Two bosons in a double well, in one dimension

Two bosons (ħ = m = 1) move in the continuum on the whole line, in the potential v(x) = −4 exp(−(x + 1)²) − 4.5 exp(−(x − 1)²). They have the Rydberg-dressed repulsion w(r) = 2/[1 + r⁶]. E is the lowest level, and E′ the second level.

Bounds, including those on v and orbital energies, are rounded outwards (lower ones down, upper ones up). Gaps come from the printed numbers.

Cutting the line at ±6 with Neumann conditions can only lower E, and v ≥ −0.001 outside. With one or two particles out there, their repulsion dropped and the rest bounded as below, the energy is at least −3.565 − 0.001 = −3.566 or −2 × 0.001 = −0.002. So a lower bound for |x| < 6 holds on the whole line, up to −3.566.

Inside the cuts, orbitals 1 to 4 have energies of at least −3.565, −2.885, −1.456, −0.421. Dropping w gives E ≥ −2 × 3.565 = −7.130.

A preliminary trial state gives E ≤ −6.33. Bazley's inequality w ≥ P[P(w + c)⁻¹P]⁻¹P − c holds for any projection P and shift c > 0. If P keeps the orbital products with energy under the cutoff −6.33 + c, all others stay at or above −6.33, and a finite matrix gives the bound. For the orbitals (1,1) alone, ⟨w⟩ ≈ 1.277 would become 1/0.5228 − 1 ≈ 0.913 at c = 1. The cutoff −5.33 keeps (1,1), (1,2) and (2,2), where 1/(w + 1) ≈ [[0.523, −0.104, −0.156], [−0.104, 0.526, 0.124], [−0.156, 0.124, 0.614]]. From unrounded entries and orbital energies, H becomes [[−6.014, 0.308, 0.474], [0.308, −5.407, −0.336], [0.474, −0.336, −4.951]], which gives −6.372. The best trial state's main configurations in the first eight orbitals have these uncertified weights.
orbitals | energy | in that matrix's lowest state | in the best trial state
(1,1) | −2 × 3.565 = −7.130 | 0.7022 | 0.6593
(1,2) | −3.565 − 2.885 = −6.450 | 0.1581 | 0.1576
(2,2) | −2 × 2.885 = −5.770 | 0.1396 | 0.1410
(1,3) | −3.565 − 1.456 = −5.021 | left out | 0.0389
(2,3) | −2.885 − 1.456 = −4.341 | left out | 0.0013
(3,3) | −2 × 1.456 = −2.912 | left out | 0.0011
(2,4) | −2.885 − 0.421 = −3.306 | left out | 0.0003
all others | – | 0.0001 | 0.0005

Rayleigh–Ritz with walls at ±6 gives upper bounds, and gaps are relative to w's effect, 0.796.
c | cutoff | Neumann states | lower | upper | gap | time
1 | −5.33 | 3 | −6.38 | −6.21 | 21% | 30 ms
3 | −3.33 | 8 | −6.339 | −6.327 | 1.5% | 40 ms
5 | −1.33 | 22 | −6.3364 | −6.3329 | 0.44% | 40 ms
10 | 3.67 | 82 | −6.3350 | −6.3333 | 0.21% | 50 ms
30 | 23.67 | 322 | −6.334401 | −6.334377 | 0.0030% | 0.13 s
So −6.334401 ≤ E ≤ −6.334377. Removing one particle leaves one particle in [−3.56489, −3.56488], costing 2.769487 to 2.769521.

The same method encloses the other states.
state | bound without w (inside the cuts) | main orbitals and weight | lower | upper | minus E
second level | −6.450 | (1,2), 64% | −5.243625 | −5.243568 | [1.090752, 1.090833]
third level | −5.770 | (2,2), 69% | −4.664857 | −4.664806 | [1.669520, 1.669595]

Other repulsions give:
w | E | E′ − E
0.2/[1 + r⁶] | [−7.00647, −7.00646] | [0.68367, 0.68369]
0.5/[1 + r⁶] | [−6.83977, −6.83975] | [0.70174, 0.70178]
1/[1 + r⁶] | [−6.61514, −6.61512] | [0.78007, 0.78012]
3/[1 + r⁶] | [−6.17824, −6.17819] | [1.41553, 1.41567]